Enclosing the natural occupation numbers of H₃CB

H₃CB has C–B in that order along the threefold axis z, and one H in the yz plane. It has C–H = 1.11 Å, C–B = 1.54 Å and ∠HCB = 110°. Ĥ is the Coulomb Hamiltonian of 6 electrons (8 more are frozen) in 9 orbitals: 1e⁴ 5a₁² of Hartree–Fock (RHF) in cc-pVDZ, and the 6 virtual combinations closest to the STO-3G space. Its rounded integrals define a finite-basis problem, not the continuum one. Energies are in mEh, with totals counted from E(RHF) = −64.194 Eh. The Fock levels are 1e −576 (51% on C), 5a₁ −326 (89% on B), 2e 201 (93% on B), 3e 627 (49% on C), 6a₁ 634 (51% on H) and 7a₁ 708 (57% on B). Percentages are uncertified weights of orbitals on sets of like atoms and, below, of vectors in excitations i → a of the RHF determinant (only the largest are listed).

ψ is the lowest of 1292 ¹A′ states (in Cs), and n₁ ≥ … ≥ n₉ are the eigenvalues of its spin-summed one-electron density matrix. Given sharp floors L under its energy and β under the next level, bound them from the energies E and occupations of trial states φ: the normalized Møller–Plesset wavefunctions through a given order. Bounds are rounded outwards. Widths are taken from the printed bounds; other table entries, intermediate steps and diagnostics use unrounded values.

As an exception, sums of occupations come from their rounded bounds. The margin (±) from Weyl's inequality is rounded up.

The second ¹A′ level (98% 5a₁ → 2e), rounded down, is β = 154. A verified Cholesky factorization of Ĥ − β plus a rank-one term proves that only ψ lies below it (this step needs the whole matrix, and is not timed below). A converged Temple bound gives L ≈ −46.362. By Eckart, the angle between φ and ψ has sin²θ ≤ (E − L)/(β − L). Half of any orbital's occupation is a probability, sin²α, and no measurement separates two states by more than their angle, so α moves by at most θ. By min–max this holds for each n_k.

Order 3 lies 0.52856 above L, so θ ≤ arcsin √(0.52856/200.362) ≈ 0.05139. Its n₄ = 0.0192 has α = 0.0982, so ψ's lies between 2 sin²(0.0982 − θ) and 2 sin²(0.0982 + θ), in [0.004, 0.045]. Its n₃ = 1.9601 has α = 1.4291, so ψ's lies between 2 sin²(1.4291 − θ) and 2 sin²(1.4291 + θ), in [1.926, 1.984]. Weyl's inequality with the trace distance gives only n₄ = 0.0192 ± 0.103, which does not even prove it positive. The last column divides by the uncertified true n₄ = 0.0282.
φ | dimension | ms to find φ | E − L | θ ≤ | true θ (uncertified) | n₃ of φ | of ψ | n₄ of φ | of ψ | width/n₄
RHF | 1 | <0.1 | 46.4 | 0.502 | 0.22 | 2 | [1.537, 2] | 0 | [0, 0.463] | 16
order 1 | 102 | 1 | 7.24 | 0.192 | 0.11 | 1.9870 | [1.855, 2] | 0.0072 | [0, 0.124] | 4.4
order 2 | 879 | 3 | 1.80 | 0.0949 | 0.057 | 1.9716 | [1.909, 1.999] | 0.0134 | [0, 0.062] | 2.2
order 3 | 1292 | 4 | 0.529 | 0.0514 | 0.032 | 1.9601 | [1.926, 1.984] | 0.0192 | [0.004, 0.045] | 1.5
order 4 | 1292 | 6 | 0.161 | 0.0284 | 0.018 | 1.9526 | [1.933, 1.969] | 0.0230 | [0.012, 0.037] | 0.89
order 6 | 1292 | 8 | 0.0144 | 0.00848 | 0.0052 | 1.9455 | [1.939, 1.951] | 0.0266 | [0.0228, 0.0307] | 0.28
order 8 | 1292 | 9 | 0.00112 | 0.00237 | 0.0014 | 1.9433 | [1.9416, 1.9449] | 0.0277 | [0.0266, 0.0289] | 0.082

With order 8's θ ≤ 0.00237:
occupation | φ's natural orbital | in φ | α | in ψ
n₁, n₂ | 100% 1e | 1.9821 | 1.4761 | [1.9812, 1.9831]
n₃ | 100% 5a₁ | 1.9433 | 1.4016 | [1.9416, 1.9449]
n₄, n₅ | 100% 2e | 0.0277 | 0.1181 | [0.0266, 0.0289]
n₆, n₇ | 100% 3e | 0.0138 | 0.0831 | [0.0130, 0.0146]
n₈ | 99% 6a₁ | 0.0053 | 0.0514 | [0.00480, 0.00578]
n₉ | 99% 7a₁ | 0.0042 | 0.0456 | [0.00373, 0.00460]

The weak occupations, from n₄ on, add up to [0.0877, 0.0974], while 6 less the others gives [0.0889, 0.0960]. Between 0.02 and 1.98, a common rule for choosing active orbitals, lie n₃ to n₅, and provably no others. Lowering L by 0.1 would widen n₄ to [0.018, 0.040], by 1 to [0.004, 0.071] and by 10 to [0, 0.220].

Varying C–B, with new orbitals, order 8 gives:
C–B | E − L | β − L | θ ≤ | n₃ of φ | of ψ | n₄ of φ | of ψ
1.30 Å | 0.000882 | 209 | 0.00206 | 1.9445 (5a₁) | [1.9431, 1.9459] | 0.0298 (2e) | [0.0287, 0.0308]
1.54 Å | 0.00112 | 200 | 0.00237 | 1.9433 (5a₁) | [1.9416, 1.9449] | 0.0277 (2e) | [0.0266, 0.0289]
1.80 Å | 0.000611 | 188 | 0.00181 | 1.9532 (5a₁) | [1.9521, 1.9544] | 0.0187 (2e) | [0.0179, 0.0194]
2.50 Å | 0.000822 | 109 | 0.00275 | 1.8979 (5a₁) | [1.8954, 1.9003] | 0.0992 (6a₁) | [0.0967, 0.1016]

So n₄ is lower at 1.80 Å than at any other value shown.